7 + 2 unequal charges on the sphere S² with the Yukawa repulsion exp(−2r)/r

9 classical particles lie on the unit sphere in ℝ³: 7 of kind A with charge q = 1 and 2 of kind B with charge q = 4. A pair at chord distance r has the energy qq′ times exp(−2r)/r. Enclose the lowest total energy E₀.

Bounds are rounded outwards (lower ones down, upper ones up). Unless stated otherwise, gaps come from the printed bounds, and shares of the gap are rounded so that they add up.

Write exp(−2r)/r as f(t), with t = x·y = 1 − r²/2. The zonal polynomials of S² are P₁ = t, P₂ = (3t² − 1)/2, P₃ = (5t³ − 3t)/2, P₄ = (35t⁴ − 30t² + 3)/8, … By the addition theorem, Σ_ij z_i z_j P_k(t_ij) ≥ 0 for any weights z.

First take z = q. Then any h = Σ c_k P_k ≤ f with c₁, c₂, … ≥ 0 gives E₀ ≥ [225c₀ − 39h(1)]/2, as Σq = 15 and Σq² = 39. That is the Delsarte–Yudin problem for M = 75/13 ≈ 5.769 equal particles. If their low multipoles vanished, a particle's partners would have Σ t^j = M⟨t^j⟩ − 1, with the uniform average ⟨t^j⟩, that is −1, 0.9231, −1, … The best h of degree m touches f at the nodes t of their Gauss or Radau rule, with weights w, and proves 19.5 Σ w f. The table uses the unrounded t and w.
m | t (w) | f(t) | lower bound
1 | −0.210 (4.77) | 0.02865 | 2.66
2 | −1 (0.92), −0.020 (3.85) | 0.009158, 0.04020 | 3.181

A single h touches f at the same t for all pairs, whatever their charges. Instead give pairs of the kinds a and b their own h_ab = c_ab + Σ G_k[a, b] P_k ≤ f. If the matrices G_k are positive semidefinite, each multipole term T_k = ½ Σ_ij q_i q_j G_k[a_i, a_j] P_k(t_ij) is nonnegative, and E is a constant plus Σ_pairs qq′(f − h_ab) + Σ T_k. A certificate of degree 3, checked in interval arithmetic, is
h_AA = 0.09081 + 0.1684 P₁ + 0.1276 P₂ + 0.0551 P₃
h_AB = 0.06861 + 0.1007 P₁ + 0.0537 P₂ + 0.0127 P₃
h_BB = 0.0497 + 0.0603 P₁ + 0.0226 P₂ + 0.003 P₃
The G_k pass an exact positivity test, with determinants 1.4×10⁻⁵, 7.0×10⁻⁸, 4.0×10⁻⁶. The constant is qq′c_ab for each pair, less ½q² Σ_k G_k[a, a] for each particle:
E₀ ≥ 21 × 0.09081 + 56 × 0.06861 + 16 × 0.0497 − 3.5 × 0.3511 − 16 × 0.0859 = 3.94112.

Semidefinite programs give the best certificates. The middle columns are the dual optimum's nearest shell with at least 0.05 partners, as t (partners), and are uncertified.
degree | A around A | A around B | B around B | lower bound | seconds
1 | −0.0001 (6) | −0.202 (7) | −0.431 (1) | 2.82 | 0.05
2 | 0.302 (4.65) | −0.005 (5.54) | −0.398 (1) | 3.618 | 0.09
3 | 0.469 (3.14) | 0.032 (5.97) | −0.434 (0.53) | 3.944 | 0.1
4 | 0.467 (2.99) | 0.104 (5.08) | −0.309 (0.53) | 4.0210 | 0.1
7 | 0.458 (2.95) | 0.122 (5.08) | −0.266 (0.33) | 4.0297 | 0.2
14 | 0.459 (2.95) | 0.121 (5.06) | −0.26 (0.34) | 4.0300 | 0.5

The best of 800 numerical descents (point group C2v) has its nearest pairs in these ranges (up to four in a row).
pairs | t (partners) | energy of all such pairs
A around A | 0.54 to 0.48 (2.29), 0.3 to 0.27 (1.14), −0.19 (0.57), −0.43 (0.57) | 1.5805
A around B | 0.15 to 0.12 (4), −0.61 (1), −0.8 (2) | 2.0583
B around B | −0.25 (1) | 0.4308
So 4.0300 ≤ E₀ ≤ 4.0696. Relative to the upper bound, the gap is 22% with a single h of degree 2, and with matrices 31% at degree 1, 11% at 2, 3.1% at 3, 1.2% at 4, 0.98% at 7 and 0.97% at 14.

From unrounded values, the last gap comes from f − h on AA pairs (41%), T₄ (24%), f − h on AB pairs (8%), T₃ (7%) and other terms, each no larger (20% in all). In the degree-14 certificate, the top eigenvectors of G₁, G₂, …, times the charges, weight a B 2.28, 1.51, 0.58, −0.66, −1.99 times as much as an A, against the charge ratio 4.